Onsager's bound for 10 ions in a round harmonic trap

10 classical point ions move in three dimensions, each of charge q = 1. A pair at distance r has the energy qq′/r, and the trap gives each particle ρ²/2, where ρ is its distance from the centre. Enclose the lowest energy E₀.

Bounds are rounded outwards (lower ones down, upper ones up). Gaps come from the printed bounds.

Onsager's idea is to smear each charge over a ball of radius a. By Newton's theorem that can only lower the repulsions, and it adds the self-energy 3q²/(5a). The result is a charged fluid, whose energy is convex in its density, so it can't lie below the fluid's equilibrium.

The fluid. A layer that encloses the charge y balances at ρ³ = y, and adds (3/2)(y²)^(1/3) per unit charge, whose integral is 0.9(y⁵)^(1/3). Here y runs from 0 to 10, so ρ runs from 0 to 2.1544 and the energy is 41.774.

Smearing also raises a particle's trap energy by (3/10)qa². The two costs are least at a³ = q, when the ball has the fluid's density, and then total 0.9q²/a. So a = 1, and with the unrounded a each particle costs 0.9. Subtracting 9.000 gives E₀ ≥ 32.774.

The best of 300 numerical descents gives 32.774 ≤ E₀ ≤ 33.058. Its particles lie at these ρ:
fluid | crystal | 2a | median distance to the nearest particle
0.00–2.15 | 10 at 1.48–1.50 | 2.00 | 1.60

Overlapping balls account for 13.0% of the gap (uncertified, from unrounded values): 24 pairs within 2.00, the closest at 1.60. The rest is the smeared crystal's energy above the fluid's. Relative to the correlation energy, 8.716, by which the crystal undercuts the 41.774 of the fluid, the gap is 3.3%. Other shapes, each at its best size, do no better:
smearing | lower bound | gap
hollow spheres | 32.324 | 8.4%
Gaussian clouds | 32.469 | 6.8%

By the virial theorem the trap holds a third of E₀, so in any ground state its energy is between 10.924 and 11.020, and the root-mean-square ρ between 1.4781 and 1.4846.